28 free fermions in a polyomino of 13 squares

· · A B · ·
· C D E F G
· H I J K ·
L M · · · ·

A to M are unit squares. Spinless fermions fill the lowest 28 levels λₙ of the continuum −∇² in their union, which has hard walls. Bound each level and the total energy. Which level is sin πx sin πy?

Bounds are rounded outwards (lower ones down, upper ones up). Gaps and percentages come from the printed bounds.

With area 13, the Li–Yau bound on the sum is 2π×28²/13 ≥ 378.9. Cutting the region into rectangles, and freeing each side that isn't entirely wall, lowers every level. A rectangle's levels are π² times the sum of (half-waves/length)² along x and y:

piece | size | hard on | levels/π²
AB | 2×1 | left, right, top | (1/2)² + (1/2)² = 1/2; 1 + (1/2)² = 5/4; (1/2)² + (3/2)² = 5/2; (3/2)² + (1/2)² = 5/2; too high: 1 + (3/2)² = 13/4
CH | 1×2 | left, top | (1/2)² + (1/4)² = 5/16; (1/2)² + (3/4)² = 13/16; (1/2)² + (5/4)² = 29/16; (3/2)² + (1/4)² = 37/16; (3/2)² + (3/4)² = 45/16; too high: (1/2)² + (7/4)² = 53/16
DEFIJK | 3×2 | bottom | 0 + (1/4)² = 1/16; (1/3)² + (1/4)² = 25/144; (2/3)² + (1/4)² = 73/144; 0 + (3/4)² = 9/16; (1/3)² + (3/4)² = 97/144; (2/3)² + (3/4)² = 145/144; 1 + (1/4)² = 17/16; 0 + (5/4)² = 25/16; 1 + (3/4)² = 25/16; (1/3)² + (5/4)² = 241/144; (4/3)² + (1/4)² = 265/144; (2/3)² + (5/4)² = 289/144; (4/3)² + (3/4)² = 337/144; 1 + (5/4)² = 41/16; too high: (5/3)² + (1/4)² = 409/144
G | 1×1 | right, bottom, top | (1/2)² + 1 = 5/4; too high: (3/2)² + 1 = 13/4
LM | 2×1 | left, right, bottom | (1/2)² + (1/2)² = 1/2; 1 + (1/2)² = 5/4; (1/2)² + (3/2)² = 5/2; (3/2)² + (1/2)² = 5/2; too high: 1 + (3/2)² = 13/4

Hard partitions raise every level:

piece | size | levels/π²
AB, LM | 2×1 | (1/2)² + 1 = 5/4; 1 + 1 = 2; (3/2)² + 1 = 13/4; (1/2)² + 2² = 17/4; too high: 1 + 2² = 5
CDEFHIJK | 4×2 | (1/4)² + (1/2)² = 5/16; (1/2)² + (1/2)² = 1/2; (3/4)² + (1/2)² = 13/16; (1/4)² + 1 = 17/16; (1/2)² + 1 = 5/4; 1 + (1/2)² = 5/4; (3/4)² + 1 = 25/16; (5/4)² + (1/2)² = 29/16; 1 + 1 = 2; (1/4)² + (3/2)² = 37/16; (1/2)² + (3/2)² = 5/2; (3/2)² + (1/2)² = 5/2; (5/4)² + 1 = 41/16; (3/4)² + (3/2)² = 45/16; 1 + (3/2)² = 13/4; (3/2)² + 1 = 13/4; (7/4)² + (1/2)² = 53/16; (5/4)² + (3/2)² = 61/16; (1/4)² + 2² = 65/16; (7/4)² + 1 = 65/16; (1/2)² + 2² = 17/4; 2² + (1/2)² = 17/4; too high: (3/2)² + (3/2)² = 9/2
G | 1×1 | 1 + 1 = 2; too high: 1 + 2² = 5

Crouzeix–Raviart levels μₙ on triangles of diameter at most h give 1/λₙ ≤ 1/μₙ + (0.1893h)² (Liu). This proves λ₃₀ ≥ 38.5, which lets the Lehmann–Goerisch method turn 29 piecewise polynomial Ritz functions into lower bounds. Level by level, there are four lower bounds and two upper ones:

n | ≥ cut | ≥ enclosing 6×4 box | ≥ Liu | ≥ Lehmann | ≤ Ritz | ≤ partitioned
1 | 0.61 | 0.89 | 2.25 | 2.2626 | 2.2627 | 3.09
2 | 1.71 | 1.71 | 4.46 | 4.4898 | 4.4899 | 4.94
3 | 3.08 | 2.74 | 5.61 | 5.6373 | 5.6374 | 8.02
4 | 4.93 | 3.08 | 7.56 | 7.6117 | 7.6119 | 10.49
5 | 4.93 | 3.56 | 8.96 | 9.0597 | 9.0599 | 12.34
6 | 5.00 | 4.93 | 10.54 | 10.6186 | 10.6187 | 12.34
7 | 5.55 | 5.00 | 10.86 | 10.9344 | 10.9345 | 12.34
8 | 6.64 | 5.82 | 11.13 | 11.2089 | 11.2090 | 12.34
9 | 8.01 | 6.64 | 13.72 | 13.8081 | 13.8082 | 15.43
10 | 9.93 | 6.85 | 14.09 | 14.1909 | 14.1911 | 17.89
11 | 10.48 | 7.47 | 15.18 | 15.2858 | 15.2859 | 19.74
12 | 12.33 | 8.01 | 17.31 | 17.4393 | 17.4394 | 19.74
13 | 12.33 | 9.32 | 17.74 | 17.8850 | 17.8851 | 19.74
14 | 12.33 | 9.93 | 19.06 | 19.2481 | 19.2482 | 19.74
15 | 15.42 | 10.14 | 19.60 | 19.7392 | 19.7393 | 22.83
16 | 15.42 | 10.48 | 21.88 | 22.1088 | 22.1089 | 24.68
17 | 16.51 | 10.96 | 22.89 | 23.1681 | 23.1683 | 24.68
18 | 17.88 | 12.33 | 23.39 | 23.6665 | 23.6666 | 25.30
19 | 18.16 | 12.33 | 24.73 | 25.0036 | 25.0039 | 27.76
20 | 19.80 | 12.40 | 26.20 | 26.4947 | 26.4950 | 32.08
21 | 22.82 | 14.05 | 27.63 | 27.9736 | 27.9739 | 32.08
22 | 23.09 | 14.25 | 28.80 | 29.1606 | 29.1612 | 32.08
23 | 24.67 | 15.42 | 29.39 | 29.7885 | 29.7890 | 32.08
24 | 24.67 | 15.69 | 30.47 | 30.8808 | 30.8816 | 32.70
25 | 24.67 | 15.90 | 31.42 | 31.8858 | 31.8869 | 37.63
26 | 24.67 | 16.51 | 32.02 | 32.5052 | 32.5064 | 40.10
27 | 25.29 | 16.72 | 34.08 | 34.6042 | 34.6072 | 40.10
28 | 27.75 | 17.88 | 35.06 | 35.5810 | 35.5855 | 41.95

Below, bracketing sums the cut and partitioned columns, and the finer Liu row and the last row sum theirs. The other rows are separate runs. Rows with a polynomial degree use Lehmann–Goerisch and Ritz, on meshes that are plain or graded towards the re-entrant corners. Liu's totals are compared with the last upper bound.

method | size | total ≥ | total ≤ | gap/upper | time
bracketing | 5 and 4 pieces | 398 | 635 | 37% | –
Liu, h = 0.35 | 584 edges | 473.2 | – | 14% | 0.1 s
Liu, h = 0.088 | 9824 edges | 546.0 | – | 1.1% | 1.6 s
degree 2 | 169 functions | no bound, as Ritz value 29 is 40.36 | 584.0 | – | 10 ms
degree 3 | 409 functions | 539 | 555 | 2.9% | 40 ms
degree 3, graded | 919 functions | 545.1 | 553.6 | 1.5% | 80 ms
degree 5, graded | 4101 functions | 552.240 | 552.256 | 0.0029% | 0.4 s

The function sin πx sin πy vanishes on every grid line, so 2π² = 19.739… is an exact level. Only the enclosure of λ₁₅ contains it, so it is that level, and simple. It has 13 nodal domains, where Courant's theorem allows 15.